A sum of squares for two coupled anharmonic coordinates

(a) A particle in two dimensions has H = −∇² + V with V = 4x⁴ + x²y²/2 + y⁴ (ħ²/2m = 1). E₀ is its lowest energy. Enclose E₀ between a sum of squares and a Gaussian.
(b) As in (a), with V = 9x⁴ + x²y²/2 + y⁴.

Bounds are rounded outwards (lower ones down, upper ones up). Gaps and percentages come from the rounded numbers as printed.

(a) For any real vector field W, H = ΣAᵢ†Aᵢ + U with Aᵢ = ∂ᵢ + Wᵢ and U = V + div W − |W|². So E₀ ≥ min U.

W = (x, y) has div W = 2 and |W|² = x² + y², so
  U = 4x⁴ + x²y²/2 + y⁴ − x² − y² + 2
    = 4(x² + y²/16 − 1/8)² + (63/64)(y² − 10/21)² + 12/7
and E₀ ≥ 12/7 > 1.71.

W = (3x/2, y) has div W = 5/2 and |W|² = 9x²/4 + y², so
  U = 4x⁴ + x²y²/2 + y⁴ − 9x²/4 − y² + 5/2
    = 4(x² + y²/16 − 9/32)² + (63/64)(y² − 55/126)² + 503/252
and E₀ ≥ 503/252 > 1.99.

Upper bound. Let ψ² be Gaussian with variances (α, β) and mean 0, so that its kinetic energy is 1/(4α) + 1/(4β). Here ⟨V⟩ = 12α² + αβ/2 + 3β². With α = 1/5 and β = 2/5, E₀ ≤ (5/4 + 5/8) + (12/25 + 1/25 + 12/25) = 23/8 < 2.88.

So 1.99 ≤ E₀ ≤ 2.88, a gap of 32% of the zero-point energy. Numerically (uncertified) E₀ ≈ 2.784. On the same scale the lower bounds 1.71 and 1.99 miss it by 39% and 29%, and the upper by 3.4%.

(b) W = (x, y) has div W = 2 and |W|² = x² + y², so
  U = 9x⁴ + x²y²/2 + y⁴ − x² − y² + 2
    = 9(x² + y²/36 − 1/18)² + (143/144)(y² − 70/143)² + 248/143
and E₀ ≥ 248/143 > 1.734.

W = (2x, y) has div W = 3 and |W|² = 4x² + y², so
  U = 9x⁴ + x²y²/2 + y⁴ − 4x² − y² + 3
    = 9(x² + y²/36 − 2/9)² + (143/144)(y² − 64/143)² + 337/143
and E₀ ≥ 337/143 > 2.356.

Upper bound. Here ⟨V⟩ = 27α² + αβ/2 + 3β². With α = 1/6 and β = 1/3, E₀ ≤ (3/2 + 3/4) + (3/4 + 1/36 + 1/3) = 121/36 < 3.362.

So 2.356 ≤ E₀ ≤ 3.362, a gap of 31% of the zero-point energy. Numerically (uncertified) E₀ ≈ 3.2970. On the same scale the lower bounds 1.734 and 2.356 miss it by 47% and 29%, and the upper by 2.0%.